The spatial extent of hypofluorous acid from energy bounds alone

Hypofluorous acid, HOF, lies in the yz plane, with z pointing from O to F and H on the +y side. It has O–H = 0.97 Å, O–F = 1.42 Å and ∠HOF = 98°. Ĥ is the Coulomb Hamiltonian of 14 electrons (4 more are frozen) in 9 orbitals: 3a′² 4a′² 5a′² 1a″² 6a′² 7a′² 2a″² of Hartree–Fock (RHF) in cc-pVDZ, and the 2 virtual combinations closest to the STO-3G space. Its rounded integrals define a finite-basis problem, not the continuum one. Energies are in mEh, with totals counted from E(RHF) = −174.746 Eh. The Fock levels are 3a′ −1648 (75% on F), 4a′ −1311 (62% on O), 5a′ −772 (49% on O), 1a″ −717 (72% on F), 6a′ −679 (66% on F), 7a′ −599 (53% on F), 2a″ −536 (72% on O), 8a′ 268 (58% on O) and 9a′ 494 (64% on H). Percentages are uncertified weights of orbitals on atoms and, below, of vectors in excitations i → a of the RHF determinant (only the largest are listed).

ψ is the lowest of 302 ¹A′ states (in Cs), and A is the spatial extent, Σr² over the 14 active electrons, about the centre of nuclear charge (in a₀²). Operators are projected on these states. Enclose ⟨A⟩ in ψ from the concavity of the lowest energy of Ĥ + λA, using a sharp floor under the second level and these trial states, found anew at each λ in fixed orbitals: Ritz vectors in the Hartree–Fock determinant's Krylov spaces. Bounds are rounded outwards. Widths are taken from the printed bounds; other table entries, intermediate steps and diagnostics use unrounded values.

As exceptions, the worked example's bounds on ⟨A⟩, its δ, each λ* and ratios quoted in the text come from the printed numbers. The Ritz bound U is rounded up, and Temple's L down.

Shell by shell, RHF gives 2×2.574 (3a′) + 2×3.919 (4a′) + 2×3.837 (5a′) + 2×3.370 (1a″) + 2×3.936 (6a′) + 2×3.994 (7a′) + 2×3.737 (2a″) ≈ 50.73. A's spectrum lies between A₋ = 43.3 and A₊ = 63.8. With ψ as a trial state, the lowest ¹A′ level of Ĥ + λ(A − 50.7) obeys E₀(λ) ≤ E₀(0) + λ(⟨A⟩ − 50.7). So ⟨A⟩ is enclosed by a Ritz bound U ≥ E₀(0) and Temple's L = E − σ²/(β − E) ≤ E₀(±λ), where E and σ are a trial state's mean energy and spread. β is the second level (at λ = 0, 72% 7a′ → 8a′) rounded down, and is proved by an untimed Cholesky factorization after lifting the lowest state. λ is in mEh per a₀².

Krylov 4 (4 functions) has U = −81.41. At λ = 20, L = −83.845 − 39.287²/(208 + 83.845) ≈ −89.14, so ⟨A⟩ ≥ 50.7 + (−89.14 + 81.41)/20 ≈ 50.31. At λ = −20, L = −88.831 − 38.058²/(222 + 88.831) ≈ −93.50, so ⟨A⟩ ≤ 50.7 + (−81.41 + 93.50)/20 ≈ 51.31.
λ | E | σ | β | L | ⟨A⟩
−100 | −222.36 | 89.4 | 122 | −245.58 | ≤ 52.35
−50 | −119.13 | 51.6 | 205 | −127.34 | ≤ 51.62
−20 | −88.83 | 38.1 | 222 | −93.50 | ≤ 51.31
−10 | −83.87 | 35.9 | 222 | −88.09 | ≤ 51.37
−5 | −82.33 | 35.4 | 222 | −86.47 | ≤ 51.72
0 | −81.42 | 35.4 | 220 | −85.58 | –
5 | −81.12 | 35.8 | 218 | −85.40 | ≥ 49.90
10 | −81.42 | 36.6 | 215 | −85.95 | ≥ 50.24
20 | −83.85 | 39.3 | 208 | −89.14 | ≥ 50.31
50 | −105.14 | 52.8 | 172 | −115.19 | ≥ 50.02
100 | −183.42 | 85.3 | 71 | −212.00 | ≥ 49.39

Summed over excited states, the uncertified curvature −E₀″(0) is χ = 2×0.843²/650 (70% 7a′ → 9a′) + 2×1.37²/891 (40% 5a′ → 9a′) + 2×1.24²/923 (37% 1a″ 2a″ → 8a′ 9a′) + 2×1.50²/1270 (25% 4a′ → 9a′) + … ≈ 0.0254. If the uncertainty δ = U − L(0) = 4.17 and χ stayed constant, ±λ would give a width of 2δ/λ + χλ, which is least, 0.92, at λ* = √(8.34/0.0254) ≈ 18. Of the actual 1.0, rounding aside, about 51% comes from curvature, 41% from the errors of L and the rest from the error of U.

For each trial space, trying round λ in a range set by λ*, the excitation gap and A's spread, and with the width in units of 0.0877, the distance from RHF's 50.7345 to the uncertified true 50.8222:
trial | dimension | ms each | δ | λ* | best λ tried | lower | upper | width
RHF | 1 | <0.1 | 610 | 220 | ±50 | A₋ | A₊ | 230
Krylov 2 | 2 | 0.2 | 74 | 76 | ±50 | 47.7 | 53.7 | 68
Krylov 4 | 4 | 0.4 | 4.2 | 18 | ±20 | 50.31 | 51.31 | 11
Krylov 6 | 6 | 0.5 | 0.48 | 6.1 | ±5 | 50.66 | 50.99 | 3.8
Krylov 8 | 8 | 0.6 | 0.071 | 2.4 | ±2 | 50.75 | 50.89 | 1.6
Krylov 12 | 12 | 0.9 | 0.0023 | 0.43 | ±0.5 | 50.811 | 50.834 | 0.26
Krylov 16 | 16 | 1 | 5.8×10⁻⁵ | 0.068 | ±0.05 | 50.8203 | 50.8240 | 0.042

From Krylov 4 to Krylov 16, δ shrinks 72000-fold and the width 270-fold. The RHF value, 50.73454, is first excluded by Krylov 8, and Krylov 16 proves that correlation in this space raises ⟨A⟩ by 0.0857 to 0.0895 a₀². Of the uncertified shift, 0.0877, changes of occupation (chiefly 5a′ −0.019, 6a′ −0.060, 7a′ −0.020, 8a′ +0.087 and 9a′ +0.026) supply −0.0158. The other 0.1035 is off-diagonal, A_pq times the density matrix, with its largest terms from 5a′–9a′ (2×1.54×0.0210 ≈ 0.065), 4a′–8a′ (2×1.48×(−0.0203) ≈ −0.060) and 7a′–9a′ (2×1.01×0.0247 ≈ 0.050).

Varying ∠HOF, with new orbitals but λ kept near its best value above, Krylov 16 gives:
∠HOF | RHF value | β − U | δ | λ | lower | upper
90° | 50.281 | 302 | 7.4×10⁻⁵ | ±0.1 | 50.3473 | 50.3510
98° | 50.735 | 302 | 5.8×10⁻⁵ | ±0.05 | 50.8203 | 50.8240
120° | 51.872 | 283 | 0.00030 | ±0.1 | 52.022 | 52.033
140° | 52.599 | 233 | 0.0029 | ±0.5 | 52.814 | 52.854
160° | 52.855 | 158 | 0.031 | ±0.5 | 53.08 | 53.24

So ⟨A⟩ rises at each step from 90° to 160°.